Weighted cluster bounds for the attractive Hubbard model on the ladder with decorated rungs at n = 1

Spin-½ electrons move on an infinite one-dimensional lattice with sites A, B and C in each cell. Each cell's bonds, with the far end's cell offset in brackets, are of two types:
  α (legs): A–A(1), C–C(1), with t = 1
  β (rungs): A–B, B–C, with t = 1.5
Coordination numbers are 3 for A and C, and 2 for B.

  H = −Σ_bonds t T_ij + Σ_sites (U/2) q_i²,

with T_ij = Σ_σ (c†_iσ c_jσ + h.c.) and q_i = n_i − 1. Here U = −4. There is n = 1 electron per site, and e is the ground-state energy per site. How well do clusters of 2 to 8 sites, and stars, bound e from below?

Bounds are rounded outwards (lower ones down, upper ones up), and levels are rounded down unless marked “about”. Unless stated otherwise, gaps and percentages come from the printed numbers.

Single bonds. Sharing each site's terms equally among its bonds writes H as a sum of two-site operators h.
  α, 2 per cell (1 = A, 2 = A): h = −T_12 − (2/3)(q_1² + q_2²). Its covalent and even ionic singlets form [[0, −2], [−2, −4/3]]. With N = 0 to 4 electrons the lowest levels are −4/3, −5/3, −2/3 − (2/3)√10 ≥ −2.7749, −5/3 and −4/3.
  β, 2 per cell (1 = A, 2 = B): h = −1.5 T_12 − (2/3) q_1² − q_2². Its covalent and even ionic singlets form [[0, −3], [−3, −5/3]]. The levels are −5/3, −5/6 − (1/6)√82 ≥ −2.3426, −5/6 − (1/6)√349 ≥ −3.9470, −5/6 − (1/6)√82 ≥ −2.3426 and −5/3.
The minima add, so e ≥ [2 × (−2.7749) + 2 × (−3.947)]/3 ≥ −4.4813.

Stars. Give each site its own terms and half of each of its bonds. Its neighbours then enter through a single orbital 2, with hopping ½√(Σt²).
  A and C: Σt² = 2 × 1² + 1.5², so h = −√1.0625 T_12 − 2 q_1², with lowest levels −2, −1 − 0.25√33 ≥ −2.4362, −1 − 0.5√21 ≥ −3.2913, −1 − 0.25√33 ≥ −2.4362 and −2 for N = 0 to 4.
  B: Σt² = 2 × 1.5², so h = −√1.125 T_12 − 2 q_1², with lowest levels −2, −1 − 0.25√34 ≥ −2.4578, −1 − 0.5√22 ≥ −3.3453, −1 − 0.25√34 ≥ −2.4578 and −2 for N = 0 to 4.
So e ≥ [2 × (−3.2913) − 3.3453]/3 = −3.3093.

Upper bounds come from trial states. Uncorrelated sites, filled at random so as to minimize just the on-site terms, have energy −2. A BCS state (on-site pair amplitudes up to 0.26) gives e ≤ −2.9540. Matrix-product states of bond dimension 16, 40 and 100 give e ≤ −3.0643, −3.0894 and −3.0950. A gap is the distance from a lower bound to −3.0950, relative to the energy −2 + 3.0950 = 1.0950 gained over the uncorrelated sites.

Anderson's clusters. Averaging a ground state over the lattice's symmetries keeps its energy and gives equivalent terms equal means. The equivalent sites are A ~ C. So if a cluster operator h has the same total coefficient, for each type of term, as one cell of H, then 3e = ⟨h⟩, which is at least the lowest level λ of h over all sectors of particle number and Sᶻ. Particle–hole symmetry makes a chemical potential unnecessary. A cluster's means refer to the lowest state of h, or to a mixture if there are several. The table gives the lower bound on e when each total is shared equally, and when the shares are optimized. Sites are named by position, so B1 is site B of cell 1.
row | sites | shape | bonds | largest sector | equal weights | optimized | gap | seconds
(a) | A0 B0 A1 | path | 1α 1β | 9 | −3.7204 | −3.5938 | 46% | <0.1
(b) | A0 B0 C0 A1 | path | 1α 2β | 36 | −3.7232 | −3.5173 | 39% | <0.1
(c) | A0 A1 B1 A2 | star | 2α 1β | 36 | −3.6728 | −3.4162 | 29% | <0.1
(d) | A0 B0 C0 A1 B1 | path | 1α 3β | 100 | −3.5601 | −3.4065 | 28% | 0.1
(e) | A0 A1 B1 C1 A2 | tree | 2α 2β | 100 | −3.4392 | −3.2679 | 16% | 0.1
(f) | A0 B0 C0 A1 B1 C1 | 6-ring | 2α 4β | 400 | −3.3976 | −3.3976 | 28% | 0.1
(g) | A0 A1 B1 A2 B2 A3 | tree | 3α 2β | 400 | −3.6008 | −3.4066 | 28% | 0.2
(h) | A0 B0 C0 A1 B1 C1 A2 | 6-ring, one dangling site | 3α 4β | 1225 | −3.3015 | −3.2181 | 11% | 1
(i) | A0 A1 B1 C1 A2 B2 A3 | tree | 3α 3β | 1225 | −3.4231 | −3.2240 | 12% | 1
(j) | A0 B0 C0 A1 B1 C1 A2 C2 | 6-ring, two dangling sites | 4α 4β | 4900 | −3.2662 | −3.1584 | 5.8% | 6
With equal weights (b), (g) and (i) each lose to some smaller cluster. Optimized, (h) with 7 sites beats every equal-weight row.

Number the sites as listed, from 1. Row (a) has bonds α 13, β 12. Its optimized weights round to
  h = −2 T_13 − 3 T_12 − 4.27 q_1² + 0.27 q_3² − 2 q_2².
With 0, 1, 2, … electrons the lowest levels are about −6.00, −7.51, −10.781, −10.783, −10.781, −7.51, −6.00. The proved minimum gives e ≥ −10.7829/3 = −3.5943. A separate certificate, not shown, has less rounded coefficients, and its own minimum over all particle numbers gives −3.5938.

Row (d) has bonds α 14, β 12 23 45. Its optimized weights round to
  h = −2 T_14 − 1.56 T_12 − 0.57 T_23 − 0.87 T_45 − 2.23 q_1² + 0.1 q_3² − 1.87 q_4² − 1.76 q_2² − 0.24 q_5².
The levels are about −6.00, −6.85, −9.33, −9.65, −10.219, −10.220, −10.219, −9.65, −9.33, −6.85, −6.00. The proved minimum gives e ≥ −10.2199/3 ≥ −3.4067. A separate certificate with less rounded coefficients gives −3.4065.

Row (e) has bonds α 12 25, β 23 34. Its optimized weights round to
  h = −2(T_12 + T_25)/2 − 2.2 T_23 − 0.8 T_34 − 0.1(q_1² + q_5²)/2 − 3.49 q_2² − 0.41 q_4² − 2 q_3².
The levels are about −6.00, −6.84, −9.27, −9.39, −9.804, −9.778, −9.804, −9.39, −9.27, −6.84, −6.00. The proved minimum gives e ≥ −9.8037/3 = −3.2679.

Row (h) has bonds α 14 36 47, β 12 23 45 56. In its certificate, h is the sum over rows of the coefficient times the average of the operators.
operators | equal share | mean at equal shares (uncertified) | optimized coefficient, rounded
T_ij on α bonds, total −2:
  T_14 | 1/3 | 1.03 | −0.95
  T_36 | 1/3 | 1.15 | −0.28
  T_47 | 1/3 | 0.99 | −0.77
T_ij on β bonds, total −3:
  T_12 | 1/4 | 1.27 | −0.31
  T_23 | 1/4 | 1.21 | −0.22
  T_45 | 1/4 | 1.07 | −1.66
  T_56 | 1/4 | 1.29 | −0.81
q_i² on A and C, total −4:
  q_1² | 1/5 | 0.68 | −0.56
  q_3² | 1/5 | 0.67 | −0.23
  q_4² | 1/5 | 0.64 | −2.63
  q_6² | 1/5 | 0.67 | −0.64
  q_7² | 1/5 | 0.84 | 0.06
q_i² on B, total −2:
  q_2² | 1/2 | 0.67 | −0.33
  q_5² | 1/2 | 0.68 | −1.67
The levels are about −6.00, −6.68, −8.59, −8.75, −9.23, −9.32, −9.654, −9.654, −9.654, −9.32, −9.23, −8.75, −8.59, −6.68, −6.00. The proved minimum gives e ≥ −9.6545/3 ≥ −3.2182. A separate certificate with less rounded coefficients gives −3.2181. Equal weights let ⟨T_56⟩ exceed ⟨T_45⟩ by 0.22, and the optimum brings both to about 1.23.

Reweighting (h) gains 0.0834, or 40% of its gap at equal weights. By the unrounded bounds of separate runs, reweighting only q_i² gives 43% of that gain and only T_ij gives 21%.

The gap 0.1231 of (h) splits among the terms of H by the difference of their uncertified means:
term | coefficient per site | mean in the bound | in the best trial state | part of the gap
T_ij on α bonds | −2/3 | 0.936 | 0.740 | 0.131
T_ij on β bonds | −1 | 1.227 | 1.222 | 0.005
q_i² on A and C | −4/3 | 0.684 | 0.693 | −0.012
q_i² on B | −2/3 | 0.681 | 0.683 | −0.001

Result: −3.1584 ≤ e ≤ −3.0950, a gap of 5.8%. The lower bound comes from row (j), by a separate certificate that is not shown. The best mean-field energy found, −2.9540, is too high by 0.1410 to 0.2044.